Ising chain, with J₁, J₂, J₃, K, L and h

An infinite chain has spins σ = ±1. The energy is the sum over i of w = J₁σᵢ₋₁σᵢ + J₂σᵢ₋₂σᵢ + J₃σᵢ₋₃σᵢ + Kσᵢ₋₃σᵢ₋₂σᵢ₋₁σᵢ + Lσᵢ₋₃σᵢ₋₁σᵢ − hσᵢ. Bound the least energy per site, E₀, over all sequences, for (J₁, J₂, J₃, K, L, h) = (2, 1, 1, 1, −2, 1) and (4, 4, 3, −1, 2, 12).

A sequence is a walk v → v′ on 8 states, the last three symbols, and w(x) is the cost of appending x. For any function u, u(v′) − u(v) telescopes, so E₀ ≥ min [w + u(v′) − u(v)] over all steps. Any cycle's mean cost is an upper bound, and the best u reaches the minimum mean cycle.

For (2, 1, 1, 1, −2, 1), no step is cheaper than appending + to −−−, so E₀ ≥ −2 − 1 − 1 − 1 − 2 − 1 = −8. Howard's policy iteration chooses one step p from each state, at first the cheapest. It keeps the best cycle, reroutes the states that miss it, and solves u(v) = w − (cycle mean) + u(v′) along p. The next round takes the steps of least w + u(v′). The table gives each round's p, after rerouting, and its u.

v | w(+) | w(−) | p₁ | u₁ | p₂ | u₂
+++ | 2 | −2 | − | −2/3 | − | 4/7
++− | 0 | 0 | + | 0 | − | 0
+−+ | −2 | 2 | + | −4/3 | + | 8/7
+−− | 0 | 0 | + | −10/3 | − | −18/7
−++ | 2 | −2 | − | −2/3 | − | 4/7
−+− | −4 | 4 | + | −4 | + | −2/7
−−+ | 2 | −2 | − | −14/3 | − | 2/7
−−− | −8 | 8 | + | −34/3 | + | −36/7

Gaps are relative to the full range of the energy per site, from the minimum to the maximum mean cycle, 74/7.
Round 1: repeating (++−) gives E₀ ≤ −4/3. The worst step, +−− → −−−, gives E₀ ≥ −34/3 + 10/3 = −8, a gap of 63%.
Round 2: repeating (−−+−++−) gives E₀ ≤ −18/7. Take u = u₂. Then no excess Δ = w + u(v′) − u(v) + 18/7 is negative:

v | u | Δ(+) | Δ(−)
+++ | 4/7 | 32/7 | 0
++− | 0 | 26/7 | 0
+−+ | 8/7 | 0 | 22/7
+−− | −18/7 | 38/7 | 0
−++ | 4/7 | 32/7 | 0
−+− | −2/7 | 0 | 30/7
−−+ | 2/7 | 34/7 | 0
−−− | −36/7 | 0 | 74/7

Δ vanishes along −+− → +−+ → −++ → ++− → +−− → −−− → −−+ → −+−, which repeats (++−−−+−), so E₀ = (7L + h − J₁ − J₂ − J₃ − K)/7 = −18/7. No other cycle ties. A cheapest fault, …(++−−−+−) +− (++−−−+−)…, pays 22/7 on +−+ → −+−. Now vary J₂ alone. As E₀ is concave, certificates at the crossings and limits (not shown) prove the whole table.

a ground state | E₀ | range
(+−) | J₂ − 2 | J₂ ≤ −3/8
(++−−−+−) | (−17 − J₂)/7 | −3/8 ≤ J₂ ≤ 25/8
(++−−−) | (−5 − 3J₂)/5 | 25/8 ≤ J₂ ≤ 5
(++−−) | 1 − J₂ | J₂ ≥ 5

For (4, 4, 3, −1, 2, 12), no step is cheaper than appending + to +−−, so E₀ ≥ −4 − 4 + 3 − 1 − 2 − 12 = −20.

v | w(+) | w(−) | p₁ | u₁ | p₂ | u₂ | p₃ | u₃ | p₄ | u₄
+++ | 0 | 0 | + | 0 | − | 5 | − | 0 | − | 0
++− | −10 | 10 | + | −24 | − | 0 | − | −36/5 | − | −36/5
+−+ | −6 | 6 | + | −14 | − | 15 | + | 2/5 | + | 2/5
+−− | −20 | 20 | + | −46 | + | −15 | + | −122/5 | + | −122/5
−++ | −8 | 8 | + | −8 | − | 13 | + | −4/5 | + | −4/5
−+− | −14 | 14 | + | −28 | − | 4 | − | −16/5 | + | −32/5
−−+ | −18 | 18 | + | −26 | + | 0 | + | −58/5 | + | −58/5
−−− | −20 | 20 | + | −46 | + | −15 | + | −122/5 | + | −122/5

Gaps are relative to the full range, 136/5.
Round 1: repeating (+) gives E₀ ≤ 0. The worst step, +++ → ++−, gives E₀ ≥ −24, a gap of 88%.
Round 2: repeating (−++−) gives E₀ ≤ −5. The worst step, −++ → +++, gives E₀ ≥ −8 + 5 − 13 = −16, a gap of 40%.
Round 3: repeating (−−+++) gives E₀ ≤ −36/5. The worst step, −+− → +−+, gives E₀ ≥ −14 + 2/5 + 16/5 = −52/5, a gap of 12%.
Round 4: repeating (−−+++) gives E₀ ≤ −36/5. Take u = u₄. Then no excess Δ = w + u(v′) − u(v) + 36/5 is negative:

v | u | Δ(+) | Δ(−)
+++ | 0 | 36/5 | 0
++− | −36/5 | 24/5 | 0
+−+ | 2/5 | 0 | 32/5
+−− | −122/5 | 0 | 136/5
−++ | −4/5 | 0 | 44/5
−+− | −32/5 | 0 | 16/5
−−+ | −58/5 | 0 | 152/5
−−− | −122/5 | 0 | 136/5

Δ vanishes along +−− → −−+ → −++ → +++ → ++− → +−−, which repeats (+++−−), so E₀ = (J₁ − 3J₂ − 3J₃ + K − 3L − h)/5 = −36/5. No other cycle ties. A cheapest fault, …(+++−−) +++−+++−− (+++−−)…, pays 24/5 on ++− → +−+. Now vary h ≥ 0 alone.

a ground state | E₀ | range
(++−−) | −5 | 0 ≤ h ≤ 1
(+++−−) | (−24 − h)/5 | 1 ≤ h ≤ 16
(+++−) | −h/2 | 16 ≤ h ≤ 24
(+) | 12 − h | h ≥ 24